Bound states of a network with six attractive vertices and three leads

The wires are AB, AC, AD, BE, CF, DI, EG, FH, GH, HI of length 1. Half-infinite leads start at A, C and E. A continuous ψ has the energy ∫ψ′² + Σαψ(vertex)², with α = −3 at B, F and I; α = −2 at C, G and H; α = 2 at A, D and E. Count the levels λ = −κ² below the continuum, and bound them.

Bounds on λ and κ are rounded outwards (lower ones down, upper ones up), and for the supersolution κ coth κℓ is rounded down and κ/sinh κℓ up. Percentages and factors come from the printed bounds, and are rounded up.

For given vertex values, named after the vertices, the least energy is approached with ψ linear on the wires and nearly constant on the leads:

5A² − B² + 4D² + 4E² − F² + H² − I² − 2AB − 2AC − 2AD − 2BE − 2CF − 2DI − 2EG − 2FH − 2GH − 2HI
= −(B + A + E)² + 4(D − A/4 − I/4)² + 5(E + A/5 − G/5)² − (F + C + H)² + (C − A + H)² − (1/5)(G − A + 5H)² + (19/4)(A − I/19)² + 6(H − I/6)² − (163/114)I².

With four negative squares, there are exactly four negative levels.

Cutting every wire at its midpoint lowers all levels, and forcing ψ = 0 at a vertex's neighbours raises the lowest. Either way, each attractive vertex is left at the centre of a star, whose κ solves one equation.

vertex | cut star | pinned star
B, F, I | κ[2 tanh(κ/2)] = 3, κ ≤ 1.981 | κ[2 coth(κ)] = 3, κ ≥ 1.28
C | κ[1 + 2 tanh(κ/2)] = 2, κ ≤ 1.028 | unbound: Σ1/ℓ = 2 ≥ 2
G | κ[2 tanh(κ/2)] = 2, κ ≤ 1.544 | unbound: Σ1/ℓ = 2 ≥ 2
H | κ[3 tanh(κ/2)] = 2, κ ≤ 1.223 | unbound: Σ1/ℓ = 3 ≥ 2

So −3.93 ≤ λ₁ ≤ −1.63.

For given vertex values, the least energy plus κ²∫ψ² is a quadratic form. Its matrix Q has the diagonal α + κ×(leads) + Σκ coth κℓ and the off-diagonals −κ/sinh κℓ. At κ = 1.59, (κ coth κℓ, κ/sinh κℓ) is (1.727, 0.677) for ℓ = 1. Rounded down and applied to (4, 12, 24, 11, 4, 103, 23, 45, 84), Q gives

A: 8.771×4 − 0.677×(12 + 24 + 11) = 3.265
B: 0.454×12 − 0.677×(4 + 4) = 0.032
C: 3.044×24 − 0.677×(4 + 103) = 0.617
D: 5.454×11 − 0.677×(4 + 84) = 0.418
E: 7.044×4 − 0.677×(12 + 23) = 4.481
F: 0.454×103 − 0.677×(24 + 45) = 0.049
G: 1.454×23 − 0.677×(4 + 45) = 0.269
H: 3.181×45 − 0.677×(103 + 23 + 84) = 0.975
I: 0.454×84 − 0.677×(11 + 45) = 0.224

Such a positive vector with no negative row (a supersolution) makes Q positive semidefinite, so λ₁ ≥ −2.5281. In general Q has one negative pivot for each level below −κ². Take the pivots from A to I.

At κ = 1.587 they are 8.76, 0.399, 2.98, 5.39, 5.88, 0.297, 1.37, 1.29, 0.0056, and at 1.586 the negative one is I's −0.00062, so −2.5186 ≤ λ₁ ≤ −2.5153.
At κ = 1.396 they are 8.13, 0.090, 2.44, 5.03, 0.337, −0.151, 0.451, 3.80, 0.0011, and at 1.395 the negative ones are F's −0.21 and H's −0.48, so −1.9489 ≤ λ₂ ≤ −1.9460.
At κ = 1.394 they are 8.12, 0.087, 2.43, 5.03, 0.088, −0.423, 0.132, −21.4, 0.0027, and at 1.393 the negative ones are E's −0.043, G's −0.18 and I's −0.0017, so −1.9433 ≤ λ₃ ≤ −1.9404.
At κ = 0.787 they are 6.38, −0.731, 1.08, 4.28, 6.27, −1.37, 0.267, −0.956, 0.0041, and at 0.786 the negative ones are B's −0.73, F's −1.4, H's −0.97 and I's −0.011, so −0.6194 ≤ λ₄ ≤ −0.6177.

Against those upper bounds, κ² of the deepest cut stars overstates the binding energies by at most 57%, a factor of 2.1, a factor of 2.1 and a factor of 3.9, and the supersolution, with κ set just above the numerical ground state's, overstates the first by at most 0.51%.

With R the inverse of the zero-energy form's matrix, changing one α by −1/Rᵥᵥ makes that form singular, and a level passes through zero.

vertex | α | Rᵥᵥ | the count becomes
A | 2 | 34/163 | 5 for α < −95/34 ≈ −2.79
B | −3 | −103/163 | 3 for α ≥ −146/103 ≈ −1.42
C | −2 | 223/163 | 5 for α < −609/223 ≈ −2.73
D | 2 | 35/163 | 5 for α < −93/35 ≈ −2.66
E | 2 | 24/163 | 5 for α < −115/24 ≈ −4.79
F | −3 | 34/163 | 5 for α < −265/34 ≈ −7.79
G | −2 | −171/163 | 3 for α ≥ −179/171 ≈ −1.05
H | −2 | 24/163 | 5 for α < −211/24 ≈ −8.79
I | −3 | −114/163 | 3 for α ≥ −179/114 ≈ −1.57